XY network of five spins with a uniform cavity mode

With Pauli matrices X, Y, Z, and no cut-off on the quanta, whose energy is the unit,
H = h + a†a + gV(a + a†), g = 0.5,
h = 0.25(X₁ + X₂ + X₃ + X₄ + X₅) − 0.5(X₁X₂ + Y₁Y₂ + X₂X₃ + Y₂Y₃ + X₂X₄ + Y₂Y₄ + X₂X₅ + Y₂Y₅ + X₄X₅ + Y₄Y₅),
V = Z₁ + Z₂ + Z₃ + Z₄ + Z₅.
Enclose the lowest energy E.

Bounds are rounded outwards (lower ones down, upper ones up). Gaps come from the printed numbers.

h has the lowest level −4.126. With |A|² = A†A, dropping |a + gV|² leaves h − 0.25V² ≥ −6.430, where
V² = 5 + 2(Z₁Z₂ + Z₁Z₃ + Z₁Z₄ + Z₁Z₅ + Z₂Z₃ + Z₂Z₄ + Z₂Z₅ + Z₃Z₄ + Z₃Z₅ + Z₄Z₅).
The bound ignores the commutators
C = [h, V] = −0.5i(Y₁ + Y₂ + Y₃ + Y₄ + Y₅),
D = [V, C] = −X₁ − X₂ − X₃ − X₄ − X₅,
C†C = 1.25 + 0.5(Y₁Y₂ + Y₁Y₃ + Y₁Y₄ + Y₁Y₅ + Y₂Y₃ + Y₂Y₄ + Y₂Y₅ + Y₃Y₄ + Y₃Y₅ + Y₄Y₅).

Eigenstates have ⟨[H, Va]⟩ = ⟨(C − V)a − gV²⟩ = 0. Adding cg times this and its adjoint turns the square into |a + g(1 − c)V − gcC|², and leaves h − g²[(1 + c²)V² − c(1 − c)D + c²C†C]. Its lowest level, a lower bound on E for any c, is at least −6.427 at c = 0.01, −6.425 at 0.02, −6.425 at 0.03, −6.428 at 0.05 and −6.460 at 0.1 (near the best of eleven values tried, 10 ms in all). For c = 0.03 the operator is
h − 0.250225V² + 0.007275D − 0.000225C†C = −1.25140625 + 0.242725(X₁ + X₂ + X₃ + X₄ + X₅) − 0.5(X₁X₂ + X₂X₃ + X₂X₄ + X₂X₅ + X₄X₅) − 0.5001125(Y₁Y₂ + Y₂Y₃ + Y₂Y₄ + Y₂Y₅ + Y₄Y₅) − 0.50045(Z₁Z₂ + Z₁Z₃ + Z₁Z₄ + Z₁Z₅ + Z₂Z₃ + Z₂Z₄ + Z₂Z₅ + Z₃Z₄ + Z₃Z₅ + Z₄Z₅) − 0.0001125(Y₁Y₃ + Y₁Y₄ + Y₁Y₅ + Y₃Y₄ + Y₃Y₅).

The adiabatic bound works with the coordinate q = (a + a†)/2 instead. The zero-point energy of an oscillator of frequency κ gives a†a ≥ (1 − κ²)q² − (1 − κ)/2, and what is left can be minimized at each q. The lowest level of h + qV is concave in q, so it lies above its chords, and its slope is at most 5 in size. At q = 0, ±0.4, …, ±3.2 it is at least −4.126, −4.452, −5.338, −6.621, −8.288, −10.17, −12.119, −14.091, −16.074. With κ = 0.05 the worst piece is −0.287 − 4.93q + 0.9975q² − 0.475, at q ≈ 2.471, so E ≥ −6.854. A finer and wider grid gives −6.852 at κ = 0.05, and a coherent state at q = 2.5 gives E ≤ −6.359.

Ritz gives −4.419 with 1 quantum, −4.664 with 2, −5.215 with 4, −6.083 with 8 and −6.3741 with 16. From below, E ≥ x if every 32×32 pivot Fₙ = h + n − x − (n + 1)g²VFₙ₊₁⁻¹V is positive, where a completed square shows Fₙ ≥ n/2 for large n. With that and Ritz at 38 quanta, E is in [−6.3755477, −6.3755476] (0.1 s). Relative to the shift from h's level (≈ 2.25) the gaps are 2.4% (square), 2.2% (commutator) and 21% (adiabatic).

uncertified means | h | V² | D | C†C
lowest level at c = 0 | −0.62 | 23.26 | 1.47 | 1.07
at c = 0.03 | −0.59 | 23.37 | 1.42 | 1.08
Ritz state, with ⟨a†a⟩ ≈ 6.0 | −0.38 | 24.07 | 1.00 | 1.27

As g varies, with the lower bounds on the left:
g | square | commutator (c) | adiabatic (κ) | E | coherent state
0.125 | −4.161 | −4.152 (0.25) | −4.161 (0.93) | [−4.143, −4.142] | −4.125
0.25 | −4.283 | −4.247 (0.25) | −4.279 (0.7) | [−4.206, −4.205] | −4.125
0.375 | −4.618 | −4.556 (0.2) | −4.646 (0.2) | [−4.413, −4.412] | −4.202
0.5 | −6.430 | −6.425 (0.03) | −6.852 (0.05) | [−6.376, −6.375] | −6.359
0.75 | −14.108 | −14.108 (0.01) | −14.597 (0) | [−14.098, −14.097] | −14.096
1 | −25.023 | −25.023 (0) | −25.518 (0) | [−25.018, −25.017] | −25.017